Ground-state bootstrap of a soft mode with two components

On the whole of ℝ², with ħ = 1, H = ½(p_x² + p_y²) + V and
  V = 2(x² + y²) + (x² + y²)² + 3x²y² + 0.1(x² + y²)³ − xy.
Bound the ground energy E₀ on both sides.

Bounds, including derived ones, are rounded outwards (lower ones down, upper ones up). Widths, growth factors and percentages come from the printed numbers, and keep two significant digits.

Expanded, V = 0.1x⁶ + 0.3x⁴y² + 0.3x²y⁴ + 0.1y⁶ + x⁴ + 5x²y² + y⁴ + 2x² − xy + 2y². The ground state is invariant under (x, y) → (−x, −y) and (x, y) → (y, x). The partial derivatives of V are
  V_x = 0.6x⁵ + 1.2x³y² + 0.6xy⁴ + 4x³ + 10xy² + 4x − y
  V_y = 0.6x⁴y + 1.2x²y³ + 0.6y⁵ + 10x²y + 4y³ − x + 4y
Stationarity, ⟨[H, O]⟩ = 0, gives
  O = xp_x: ⟨p_x²⟩ = 0.6⟨x⁶⟩ + 1.2⟨x⁴y²⟩ + 0.6⟨x²y⁴⟩ + 4⟨x⁴⟩ + 10⟨x²y²⟩ + 4⟨x²⟩ − ⟨xy⟩
So E₀ = ⟨ε⟩, with ε = 0.4x⁶ + 1.2x⁴y² + 1.2x²y⁴ + 0.4y⁶ + 3x⁴ + 15x²y² + 3y⁴ + 4x² − 2xy + 4y².

Every state has ⟨O†O⟩ ≥ 0, and the ground state also has ⟨O†[H, O]⟩ ≥ 0, as O cannot lower its energy. For O = ∂_x + W, with a polynomial W, these are ⟨P⟩ ≥ 0 and ⟨N⟩ ≥ 0, where
  P = xV_x + W² − W_x, N = ½V_xx − 2WV_x + 0.5|∇W|², and likewise in the other variables.

From below:
  O = ∂_x + 2.4x − 0.18y + 0.21x³ + 0.01x²y + 0.66xy² − 0.01y³: P₁ = 0.6441x⁶ + 0.0042x⁵y + 1.4773x⁴y² + 0.009x³y³ + 1.0354x²y⁴ − 0.0132xy⁵ + 0.0001y⁶ + 5.008x⁴ − 0.0276x³y + 13.1644x²y² − 0.2856xy³ + 0.0036y⁴ + 9.13x² − 1.884xy − 0.6276y² − 2.4
  O = ∂_y − 0.18x + 2.4y − 0.01x³ + 0.66x²y + 0.01xy² + 0.21y³: P₂ = 0.0001x⁶ − 0.0132x⁵y + 1.0354x⁴y² + 0.009x³y³ + 1.4773x²y⁴ + 0.0042xy⁵ + 0.6441y⁶ + 0.0036x⁴ − 0.2856x³y + 13.1644x²y² − 0.0276xy³ + 5.008y⁴ − 0.6276x² − 1.884xy + 9.13y² − 2.4
  ε − 0.5P₁ − 0.5P₂ = 0.0779x⁶ + 0.0045x⁵y − 0.05635x⁴y² − 0.009x³y³ − 0.05635x²y⁴ + 0.0045xy⁵ + 0.0779y⁶ + 0.4942x⁴ + 0.1566x³y + 1.8356x²y² + 0.1566xy³ + 0.4942y⁴ − 0.2512x² − 0.116xy − 0.2512y² + 2.4
This equals 2.363 + Σ vᵀGv, where the positive pivots of G's Gaussian elimination show that it is a sum of squares:
  v = (y², xy, x², 1), G = [0.4942, 0.0783, 0.49, −0.1256; 0.0783, 0.8556, 0.0783, −0.058; 0.49, 0.0783, 0.4942, −0.1256; −0.1256, −0.058, −0.1256, 0.037], pivots ≈ 0.49, 0.84, 0.0084, 0.0032
  v = (y³, xy², x²y, x³), G = [0.0779, 0.00225, −0.078, −0.002; 0.00225, 0.09965, −0.0025, −0.078; −0.078, −0.0025, 0.09965, 0.00225; −0.002, −0.078, 0.00225, 0.0779], pivots ≈ 0.078, 0.10, 0.022, 0.017
Hence E₀ ≥ 2.363.

From above:
  O = ∂_x + 3.2x: N₃ = −3.84x⁶ − 7.68x⁴y² − 3.84x²y⁴ − 24.1x⁴ − 62.2x²y² + 0.3y⁴ − 19.6x² + 6.4xy + 5y² + 7.12
  O = ∂_y + 3.2y: N₄ = −3.84x⁴y² − 7.68x²y⁴ − 3.84y⁶ + 0.3x⁴ − 62.2x²y² − 24.1y⁴ + 5x² + 6.4xy − 19.6y² + 7.12
  −ε − 0.18N₃ − 0.18N₄ = 0.2912x⁶ + 0.8736x⁴y² + 0.8736x²y⁴ + 0.2912y⁶ + 1.284x⁴ + 7.392x²y² + 1.284y⁴ − 1.372x² − 0.304xy − 1.372y² − 2.5632
This equals −2.91 + Σ vᵀGv:
  v = (y², xy, x², 1), G = [1.554, 0.0045, 1.55, −0.71915; 0.0045, 4.698, 0.0045, −0.1494; 1.55, 0.0045, 1.554, −0.71925; −0.71915, −0.1494, −0.71925, 0.3468], pivots ≈ 1.6, 4.7, 0.0080, 0.0089
  v = (y³, xy², x³, y, x), G = [0.2912, 0, 0, −0.135, 0.0091; 0, 0.8736, 0.4368, −0.0136, −0.203; 0, 0.4368, 0.2912, −0.0045, −0.135; −0.135, −0.0136, −0.0045, 0.0663, −0.0026; 0.0091, −0.203, −0.135, −0.0026, 0.0665], pivots ≈ 0.29, 0.87, 0.073, 0.0034, 0.0036
Hence E₀ ≤ 2.91.

Give weight 1 to x and y and weight 3 to each momentum. Both conditions, for all O up to a total weight, and stationarity, for products of two such O, form a semidefinite program in the moments. Its least and greatest ⟨H⟩ bound E₀, and its duals are checked exactly. The width between the bounds is relative to the zero-point energy, E₀ − min V ≈ 2.47.

constraints | free moments | lower | upper | width | seconds
⟨V⟩ with position moments only | 9 | −0.0001 | none | — | 0.03
weight 3, without ⟨O†[H, O]⟩ ≥ 0 | 9 | 2.387 | none | — | 0.04
weight 3 (12 operators) | 12 | 2.387 | 2.84 | 0.18 | 0.07
weight 4 (21 operators) | 21 | 2.4724 | 2.4807 | 0.0034 | 0.1
weight 5 (33 operators) | 31 | 2.473547 | 2.473649 | 4.1×10⁻⁵ | 0.2
weight 6 (51 operators) | 42 | 2.47356409 | 2.4735658 | 6.9×10⁻⁷ | 0.4
weight 7 (75 operators) | 57 | 2.47356414 | 2.47356415 | 4.0×10⁻⁹ | 1

Trial states give E₀ ≤ 2.486 (Hartree product) and E₀ ≤ 2.47356415 (44 oscillator states a variable). The bootstrap's upper bound passes the first at weight 4.

With constraints left out at weight 4, each bound's distance from the opposite end of the best interval, [2.47356414, 2.47356415], grows by the factor in brackets:

restriction | lower | upper
momenta appear in no product | 2.4689 (×4.0) | 2.66 (×26)
no O above weight 3 mixes variables | 2.4645 (×7.8) | 2.558 (×12)
⟨O†O⟩ only without momenta | 1.23 (×1100) | 2.89 (×58)
⟨O†[H, O]⟩ ≥ 0 only to weight 3, stationarity kept | 2.4723 (×1.1) | 2.4807 (×1.0)
⟨O†O⟩ only to weight 3 | 2.387 (×74) | 2.84 (×51)

The same constraints bound other means. The further columns are uncertified.

mean of | certified at weight 4 | a loose optimum at weight 3, without ⟨O†[H, O]⟩ ≥ 0 | Hartree product state
x² | [0.1754, 0.1779] | 0.20 | 0.18
xy | [0.0079, 0.0104] | 0.014 | 0 within 10⁻⁴
x⁴ | [0.0904, 0.0947] | 0.077 | 0.088
p_x² | [1.4216, 1.4288] | 1.37 | 1.43

O = x + y − 0.02x³ − 0.15x²y − 0.15xy² − 0.02y³ has zero mean, ⟨O[H, O]⟩ ≤ 0.9276 and ⟨O²⟩ ≥ 0.3398, so E₁ − E₀ ≤ 2.730 (diagonalization gives 2.666). A Gaussian with variances 0.17 and 0.17 gives E₀ ≤ 2.4921, above the best upper bound by 0.75% of the zero-point energy. The harmonic approximation min V + ½Σω, with min V ≈ 0 and ω ≈ 1.73, 2.24, gives 1.985, which is provably too low.